TM gap above band 4 of a rectangular photonic crystal of round rods, with plane group pm

Light in the plane of an infinite crystal obeys −∇²E = (2πν)² εE, for the field perpendicular to the plane, where ν is 1 over the vacuum wavelength. The cell is spanned by perpendicular vectors of lengths 1 and 1.25. With centres in fractional coordinates, ε = 16 in a disc of radius 0.14 centred at (0, 0.05); ε = 16 in discs of radius 0.07 centred at (1/4, 0.45) and (3/4, 0.45); and ε = 2 elsewhere. Bound max ν₄(k) and min ν₅(k) over the Brillouin zone.

Bounds, including that on |k|, are rounded outwards (lower ones down, upper ones up). So are the percentages that bound gap/midgap, which come from the printed bounds on ν.

Wave vectors are listed in the reciprocal basis, so exp(2πi G·r) is periodic for integers G = (h, j), and |G|² = h² + 0.64j². The discs fill f = π×0.14²/1.25 ≈ 0.04926 and 2×π×0.07²/1.25 ≈ 0.02463 of the cell. So ε has mean 3.034 and Fourier coefficients 14 × Σ f F S, where F = 2J₁(x)/x at x = 2π|G| × radius, and S is the mean of exp(−2πi G·r) over the centres. These are the first few, with each entry calculated from unrounded values:

G | G² | x | F | S | coefficient
(0, 1) | 0.64 | 0.70, 0.35 | 0.939, 0.985 | 0.951 − 0.309i, −0.951 − 0.309i | 0.293 − 0.305i
(1, 0) | 1 | 0.88, 0.44 | 0.906, 0.976 | 1, 0 | 0.625
(1, 1) | 1.64 | 1.13, 0.56 | 0.850, 0.961 | 0.951 − 0.309i, 0 | 0.557 − 0.181i
(0, 2) | 2.56 | 1.41, 0.70 | 0.772, 0.939 | 0.809 − 0.588i, 0.809 + 0.588i | 0.693 − 0.123i
(1, 2) | 3.56 | 1.66, 0.83 | 0.693, 0.916 | 0.809 − 0.588i, 0 | 0.387 − 0.281i
(2, 0) | 4 | 1.76, 0.88 | 0.660, 0.906 | 1, −1 | 0.143
(2, 1) | 4.64 | 1.89, 0.95 | 0.614, 0.892 | 0.951 − 0.309i, 0.951 + 0.309i | 0.695 − 0.036i

Write [g] for a function's matrix in the kept plane waves. Ritz's method, with [ε], gives upper bounds. By Cauchy–Schwarz, multiplication by a positive g is at least the operator that is [1/g]⁻¹ on those waves and 0 on the rest. Apply that to g = c − ε, with a constant c > 16. The omitted waves then decouple and see ε = c. So replacing [ε] by c − [1/g]⁻¹ gives lower bounds, so long as each omitted wave has |k + G|² ≥ cν².

Symmetry and time reversal leave 1/4 of the zone, a quadrilateral with corners Γ = (0, 0), Y = (0, 1/2), X = (1/2, 0) and S = (1/2, 1/2). There |k| ≤ 0.6404, so c = (least omitted |G| − 0.6404)²/0.66², rounded down, serves up to ν = 0.66. Where a coarse search puts the edges:

waves | next G² | c | ν₄ at (3/8, 0) | ν₅ at (3/8, 0) | time
15 | 4 | 4.24 | ≤ 0.567, no lower bound | ≤ 0.590, no lower bound | 5 ms
47 | 11.56 | 17.4 | [0.462, 0.549] | [0.495, 0.572] | 15 ms
133 | 35.24 | 64.3 | [0.5344, 0.5396] | [0.5584, 0.5631] | 81 ms
353 | 89.96 | 179 | [0.53775, 0.53875] | [0.56151, 0.56241] | 1.0 s

With 353 waves, the symmetry points and corners have:

k | vacuum ν² | ν₄ | ν₅
Γ | 0, 16/25 (×2), 1 (×2) | [0.516, 0.519] | [0.604, 0.605]
Y | 4/25 (×2), 29/25 (×4) | [0.522, 0.525] | [0.611, 0.613]
X | 1/4 (×2), 0.89 (×4) | [0.536, 0.538] | [0.568, 0.569]
S | 0.41 (×4), 1.69 (×4) | [0.434, 0.435] | [0.619, 0.622]

The quadratic form is convex in k. So on a triangle, the top Ritz value in the centre's four lowest states is greatest at a corner, and bounds ν₄ from above. Five triangles give ν₄ ≤ 0.5765:

corners | its ν there
Γ, Y, (1/4, 1/4) | 0.5449, 0.5448, 0.5376
Γ, (1/4, 0), (1/4, 1/4) | 0.5447, 0.5334, 0.5494
(1/4, 0), X, (1/4, 1/4) | 0.5432, 0.5627, 0.5310
(1/4, 1/4), Y, S | 0.5225, 0.5765, 0.4628
(1/4, 1/4), X, S | 0.5280, 0.5720, 0.4465

For ν₅, take the lower-bound form, replace it by its tangent in k at the centre, and add a large penalty, of rank four, on its own four lowest states there. The least eigenvalue is then at most ν₅², and concave in k, so it's least at a corner. Five triangles give ν₅ ≥ 0.5383:

corners | its ν there
Γ, Y, (1/4, 1/4) | 0.5607, 0.5933, 0.5675
Γ, (1/4, 0), (1/4, 1/4) | 0.5808, 0.5625, 0.5541
(1/4, 0), X, (1/4, 1/4) | 0.5511, 0.5484, 0.5730
(1/4, 1/4), Y, S | 0.5786, 0.5674, 0.5944
(1/4, 1/4), X, S | 0.5721, 0.5383, 0.6058

Now bisect the worst cell repeatedly, each half keeping its parent's bound if that is better.

triangles | max ν₄ ≤ | min ν₅ ≥ | gap/midgap ≥ | time
2 + 2 | 0.6074 | 0.4942 | not proved | 0.6 s
5 + 5 | 0.5765 | 0.5383 | not proved | 1.6 s
20 + 20 | 0.5423 | 0.5592 | 3.0% | 7.0 s
80 + 80 | 0.5390 | 0.5610 | 4.0% | 28 s

So 0.5390 < ν < 0.5610 has no TM mode. Conversely ν₄ ≥ 0.53775 at (3/8, 0) and ν₅ ≤ 0.5620 at (11/32, 0), which encloses both edges and limits the ratio to 4.5%. Before rounding, the cutoff's uncertainty in those two levels makes up 90% of the enclosures' combined width. Those two Ritz states hold 45% and 43% of their electric energy where ε = 16.

TE modes fill this gap: band 4 runs from below 0.441 at S to above 0.659 at Y.

With 147 waves and other sizes:

radius | max ν₄ | min ν₅
0.125, 0.055 | [0.571, 0.589] | [0.587, 0.596]
0.135, 0.065 | [0.542, 0.552] | [0.566, 0.574]
0.145, 0.075 | [0.521, 0.529] | [0.544, 0.553]
0.155, 0.085 | [0.501, 0.509] | [0.523, 0.533]